Two-electron density-matrix bounds for the peroxynitrite ion (OONO⁻), (10e, 9o)

The model geometry is planar Cs, with these bond lengths in Å: O1–O2 1.35; N–O2 1.33; N–O3 1.21. Angles: O1–O2–N 118°, O3–N–O2 116°. Dihedral: O1–O2–N–O3 0°. H is the Coulomb Hamiltonian of 10 electrons in the 9 natural orbitals of a ¹A′ CASSCF/cc-pVDZ solution, with 11 inner orbitals (10 a′, 1 a″) kept full. This finite model is defined by its integrals in double precision, and its lower bounds say nothing about the continuum.

Orbitals (Cs labels; main atomic weights):
1 (a′): σ(N–O3); O3 2p 47%, N 2p 42%
2 (a″): π(N–O); N 2p 44%, O2 2p 41%
3 (a′): σ(O1–O2, N–O2); O2 2p 52%, O1 2p 18%
4 (a′): σ(O1–O2, N–O2); O2 2p 49%, N 2p 24%
5 (a″): mixed π; O3 2p 57%, O2 2p 38%
6 (a″): π*(N–O); N 2p 50%, O3 2p 28%
7 (a′): σ*(O1–O2, N–O2); N 2p 27%, O2 2p 20%, O1 2p 16%
8 (a′): σ*(O1–O2); O1 2p 38%, O2 2p 35%
9 (a′): σ*(N–O3); N 2p 45%, O3 2p 28%

The determinant Φ with occupations |222220000⟩ lies at −278.8174 hartree. E is H's lowest singlet eigenvalue, in millihartree (mEh) from there, and −E will be called the correlation energy. How closely does each positivity condition bound E, and what does it forbid?

Energy bounds are rounded outwards (lower ones down, upper ones up). The gaps and percentages that follow come from the printed numbers, and are rounded down where marked ≥.

⟨H⟩ is linear in the one- and two-electron density matrices (the moments), so its minimum under conditions that every state obeys is a lower bound, here certified in interval arithmetic. The minimizing moments are called the optimum. With annihilators a, occupations n = a†a and their total N, ⟨B†B⟩ ≥ 0 for any linear combination B of monomials aa (D), a†a† (Q) or a†a (G). For aaa (T1) or a†aa (T2), the three-electron terms cancel in ⟨B†B + BB†⟩ ≥ 0. The moments are spin-invariant, and obey the sum rules ⟨X(N − 10)⟩ = ⟨XS_z⟩ = 0 for X = 1 or a†a. So the 10 electrons form 15 singlet and 30 triplet pairs, and the 8 holes 10 and 18. The 918 distinct moments fill blocks of these sizes.
operators | A′ | A″
D, Q, spin 0 | 27 | 18
D, Q, spin 1 | 18 | 18
G, spin 0 | 45 | 36
G, spin 1 | 45 | 36
T1, spin 1/2 | 124 | 116
T1, spin 3/2 | 38 | 46
T2, spin 1/2 | 378 | 351
T2, spin 3/2 | 162 | 162

H couples Φ by V = 160 mEh to a function with occupations |222202000⟩ that lies Δ = 800 above it, so those two alone reach about Δ/2 − √(V² + Δ²/4) = −31. Full CI (2,688 ¹A′ functions) gives a state Ψ with the leading weights |222220000⟩ 0.907, |222202000⟩ 0.020, |221120110⟩ 0.0072, |202222000⟩ 0.0057, |222020020⟩ 0.0054, |122211001⟩ 0.0054 and occupations 1.974, 1.970, 1.963, 1.958, 1.939, 0.089, 0.043, 0.037, 0.025. Ψ proves E ≤ −186.135 and is numerically exact, so a lower bound's gap to that is its own slack. Among cheaper upper bounds, CISD (123 functions) gives −170.4, CISDT (545 functions) gives −175.3 and CISDTQ (1,401 functions) gives −185.54.

In the ladder, Pauli caps each spin orbital at one electron. An eigenvalue is the least value of a condition's mean square over B with coefficients of norm 1, and the last column has those below −10⁻⁵ of the next two conditions, at each optimum.
conditions | E ≥ | gap | gap over −E | seconds | eigenvalues
D | −9799 | 9612.865 | 5164% | 0.5 | Q −4.0, G −20
D+Pauli | −7554 | 7367.865 | 3958% | 0.5 | Q −1.0, G −7.5
DQ | −1763 | 1576.865 | 847% | 0.5 | G −2.5, T1 −0.48
DG | −217.5 | 31.365 | 17% | 0.7 | Q −0.054, T1 −0.047
DQG | −204.19 | 18.055 | 9.7% | 0.9 | T1 −0.0092, T2 −0.013
DQG+T1 | −192.93 | 6.795 | 3.7% | 2.3 | T2 −0.0036
DQG+T2 | −187.301 | 1.166 | 0.63% | 18 | T1 −0.00002
DQG+T1+T2 | −187.299 | 1.164 | 0.63% | 14 | –

D alone lets orbital 1 [σ(N–O3)] hold 4.51 electrons, and Pauli closes 23% of the D gap.

The D+Pauli optimum violates Q, for example on orbital 1 [σ(N–O3)]. For B = a†₁↑a†₁↓, B†B = (1−n₁↑)(1−n₁↓) = 1 − n₁↑ − n₁↓ + n₁↑n₁↓ has the mean 0.005 in Ψ, but −0.822 in that optimum. In all, Q closes 79% of the D+Pauli gap. Imposing this inequality alone gives E ≥ −7500, or 0.9% of the gain from Q.

The DQ optimum violates G, for example on orbitals 1 [σ(N–O3)], 2 [π(N–O)] and 5 [mixed π]. Take B₁ = a†₁↑a₂↓ and B₂ = a†₁↑a₅↓.
rounded mean of | Ψ | DQ
B₁†B₁ = (1−n₁↑)n₂↓ = n₂↓ − n₁↑n₂↓ | 0.011 | 0.019
B₂†B₂ = (1−n₁↑)n₅↓ = n₅↓ − n₁↑n₅↓ | 0.010 | −0.060
B₁†B₂ = (1 − n₁↑)a†₂↓a₅↓ | 0.002 | −0.317
The last column's −0.060 for B₂ is already impossible, and the cross term makes it worse. For B = B₁ + B₂, ⟨B†B⟩ = 0.019 − 0.060 − 2×0.317 = −0.675, against 0.025 in Ψ. In all, G closes 99% of the DQ gap. Imposing this 2×2 block alone gives E ≥ −1761, or 0.1% of the gain from G. All of G on these 3 orbitals gives E ≥ −1759, or 0.3% of that gain.

The DG optimum violates Q, for example on orbitals 2 [π(N–O)], 5 [mixed π] and 6 [π*(N–O)]. Take B₁ = a†₆↑a†₆↓, B₂ = a†₅↑a†₅↓ and B₃ = a†₂↑a†₂↓.
rounded mean of | Ψ | DG
B₁†B₁ = (1−n₆↑)(1−n₆↓) = 1 − n₆↑ − n₆↓ + n₆↑n₆↓ | 0.940 | 0.932
B₂†B₂ = (1−n₅↑)(1−n₅↓) = 1 − n₅↑ − n₅↓ + n₅↑n₅↓ | 0.022 | 0.029
B₃†B₃ = (1−n₂↑)(1−n₂↓) = 1 − n₂↑ − n₂↓ + n₂↑n₂↓ | 0.006 | 0.017
B₁†B₂ = a₆↓a₆↑a†₅↑a†₅↓ = a†₅↑a†₅↓a₆↓a₆↑ | −0.140 | −0.177
B₁†B₃ = a₆↓a₆↑a†₂↑a†₂↓ = a†₂↑a†₂↓a₆↓a₆↑ | −0.075 | −0.127
B₂†B₃ = a₅↓a₅↑a†₂↑a†₂↓ = a†₂↑a†₂↓a₅↓a₅↑ | 0.011 | −0.010
For B = B₁ + 3B₂ + 3B₃, the last column gives ⟨B†B⟩ = 0.932 + 9×0.029 + 9×0.017 − 6×0.177 − 6×0.127 − 18×0.010 = −0.658, against 0.100 in Ψ. In all, Q closes 42% of the DG gap. Imposing this 3×3 block alone gives E ≥ −215.3, or 17% of the gain from Q. All of Q on these 3 orbitals gives E ≥ −213.9, or 27% of that gain.

The DQG optimum violates T1, for example on orbitals 2 [π(N–O)], 5 [mixed π] and 6 [π*(N–O)]. Take B₁ = a₅↓a₅↑a₂↑ and B₂ = a₆↓a₆↑a₂↑ (braces are anticommutators).
rounded mean of | Ψ | DQG
{B₁†, B₁} = n₂↑n₅↑n₅↓ + (1−n₂↑)(1−n₅↑)(1−n₅↓) = 1 − n₂↑ − n₅↑ − n₅↓ + n₂↑n₅↑ + n₂↑n₅↓ + n₅↑n₅↓ | 0.947 | 0.944
{B₂†, B₂} = n₂↑n₆↑n₆↓ + (1−n₂↑)(1−n₆↑)(1−n₆↓) | 0.023 | 0.020
{B₁†, B₂} = [n₂↑ + (1−n₂↑)]a†₅↑a†₅↓a₆↓a₆↑ = a†₅↑a†₅↓a₆↓a₆↑ | −0.140 | −0.155
In the last column the cross term's size exceeds the Cauchy–Schwarz limit √(0.944×0.020) = 0.137. For B = B₁ + 5B₂, ⟨B†B + BB†⟩ = 0.944 + 25×0.020 − 10×0.155 = −0.106, against 0.122 in Ψ. In all, T1 closes 62% of the DQG gap. Imposing this 2×2 block alone gives E ≥ −204.00, or 1.7% of the gain from T1. All of T1 on these 3 orbitals gives E ≥ −203.83, or 3.2% of that gain.

The DQG optimum violates T2, for example on orbitals 3, 4 [σ(O1–O2, N–O2)], 6 [π*(N–O)], 7 [σ*(O1–O2, N–O2)] and 8 [σ*(O1–O2)]. Take B₁ = a†₆↓a₈↑a₃↓, B₂ = a†₆↓a₇↑a₃↓ and B₃ = a†₆↓a₈↑a₄↓.
rounded mean of | Ψ | DQG
{B₁†, B₁} = n₃↓(1−n₆↓)n₈↑ + (1−n₃↓)n₆↓(1−n₈↑) = n₆↓ − n₃↓n₆↓ + n₃↓n₈↑ − n₆↓n₈↑ | 0.0124 | 0.0084
{B₂†, B₂} = n₃↓(1−n₆↓)n₇↑ + (1−n₃↓)n₆↓(1−n₇↑) | 0.0114 | 0.0045
{B₃†, B₃} = n₄↓(1−n₆↓)n₈↑ + (1−n₄↓)n₆↓(1−n₈↑) | 0.0098 | 0.0007
{B₁†, B₂} = [n₃↓(1−n₆↓) − (1−n₃↓)n₆↓]a†₈↑a₇↑ = (n₃↓ − n₆↓)a†₈↑a₇↑ | −0.0011 | −0.0060
{B₁†, B₃} = [(1−n₆↓)n₈↑ − n₆↓(1−n₈↑)]a†₃↓a₄↓ = −(n₆↓ − n₈↑)a†₃↓a₄↓ | −0.0056 | −0.0040
{B₂†, B₃} = [(1−n₆↓) + n₆↓]a†₃↓a†₇↑a₈↑a₄↓ = a†₃↓a†₇↑a₈↑a₄↓ | −0.0035 | −0.0031
For B = B₁ + B₂ + B₃, the last column gives ⟨B†B + BB†⟩ = 0.0084 + 0.0045 + 0.0007 − 2×0.0060 − 2×0.0040 − 2×0.0031 = −0.0126, against 0.0132 in Ψ. In all, T2 closes 94% of the DQG gap. Imposing this 3×3 block alone gives E ≥ −204.05, or 0.8% of the gain from T2. All of T2 on these 5 orbitals gives E ≥ −203.03, or 6.9% of that gain.

The DQG+T1 optimum violates T2, for example on orbitals 2 [π(N–O)], 5 [mixed π], 6 [π*(N–O)], 7 [σ*(O1–O2, N–O2)] and 8 [σ*(O1–O2)]. Take B₁ = a†₇↓a₇↑a₆↑, B₂ = a†₈↓a₈↑a₆↑, B₃ = a†₅↓a₆↑a₅↑ and B₄ = a†₂↓a₆↑a₂↑.
rounded mean of | Ψ | DQG+T1
{B₁†, B₁} = n₆↑n₇↑(1−n₇↓) + (1−n₆↑)(1−n₇↑)n₇↓ = n₇↓ + n₆↑n₇↑ − n₆↑n₇↓ − n₇↑n₇↓ | 0.010681 | 0.009821
{B₂†, B₂} = n₆↑n₈↑(1−n₈↓) + (1−n₆↑)(1−n₈↑)n₈↓ | 0.007688 | 0.007088
{B₃†, B₃} = n₅↑(1−n₅↓)n₆↑ + (1−n₅↑)n₅↓(1−n₆↑) | 0.001491 | 0.001518
{B₄†, B₄} = n₂↑(1−n₂↓)n₆↑ + (1−n₂↑)n₂↓(1−n₆↑) | 0.001791 | 0.001430
{B₁†, B₂} = [n₆↑ + (1−n₆↑)]a†₇↑a†₈↓a₈↑a₇↓ = a†₇↑a†₈↓a₈↑a₇↓ | −0.004136 | −0.004319
{B₁†, B₃} = −[n₆↑ + (1−n₆↑)]a†₅↓a†₇↑a₇↓a₅↑ = −a†₅↓a†₇↑a₇↓a₅↑ | −0.000485 | −0.001031
{B₁†, B₄} = −[n₆↑ + (1−n₆↑)]a†₂↓a†₇↑a₇↓a₂↑ = −a†₂↓a†₇↑a₇↓a₂↑ | −0.000941 | −0.001547
{B₂†, B₃} = −[n₆↑ + (1−n₆↑)]a†₅↓a†₈↑a₈↓a₅↑ = −a†₅↓a†₈↑a₈↓a₅↑ | −0.000430 | −0.000611
{B₂†, B₄} = −[n₆↑ + (1−n₆↑)]a†₂↓a†₈↑a₈↓a₂↑ = −a†₂↓a†₈↑a₈↓a₂↑ | −0.000424 | −0.000536
{B₃†, B₄} = [n₆↑ + (1−n₆↑)]a†₂↓a†₅↑a₅↓a₂↑ = a†₂↓a†₅↑a₅↓a₂↑ | −0.000824 | −0.000661
For B = 2B₁ + 2B₂ + 4B₃ + 5B₄, the last column gives ⟨B†B + BB†⟩ = 4×0.009821 + 4×0.007088 + 16×0.001518 + 25×0.001430 − 8×0.004319 − 16×0.001031 − 20×0.001547 − 16×0.000611 − 20×0.000536 − 40×0.000661 = −0.001250, against 0.034119 in Ψ. In all, T2 closes 83% of the DQG+T1 gap. Imposing this 4×4 block alone gains next to nothing. All of T2 on these 5 orbitals gains next to nothing.

The optima's moments, here and above, are uncertified. In this selection, n with no arrow counts both spins, and S is an orbital's spin.
rounded mean of | Ψ | DQG+T1+T2 | DQG+T1 | DQG | DQ
n₁ | 1.974 | 1.974 | 1.973 | 1.970 | 1.358
n₂ | 1.970 | 1.969 | 1.967 | 1.960 | 1.312
n₃ | 1.963 | 1.962 | 1.960 | 1.958 | 1.182
n₄ | 1.958 | 1.957 | 1.954 | 1.955 | 1.240
n₅ | 1.939 | 1.938 | 1.934 | 1.927 | 1.231
n₆ | 0.089 | 0.091 | 0.097 | 0.106 | 1.099
n₇ | 0.043 | 0.044 | 0.047 | 0.046 | 0.927
n₈ | 0.037 | 0.038 | 0.041 | 0.047 | 0.955
n₉ | 0.025 | 0.026 | 0.027 | 0.031 | 0.694
a†₆↑a†₆↓a₅↓a₅↑ | −0.140 | −0.140 | −0.146 | −0.155 | −0.013
a†₈↑a†₈↓a₄↓a₄↑ | −0.076 | −0.077 | −0.084 | −0.092 | 0.059
a†₆↑a†₆↓a₂↓a₂↑ | −0.075 | −0.075 | −0.081 | −0.094 | −0.003
S₅·S₆ | −0.011 | −0.011 | −0.011 | −0.011 | −0.002
S₂·S₆ | −0.010 | −0.010 | −0.010 | −0.009 | 0.017

So −187.299 ≤ E ≤ −186.135. CISD provably holds at least 170.4/204.19 ≥ 83.4% of the correlation energy by DQG, and 170.4/187.299 ≥ 90.9% by DQG+T1+T2.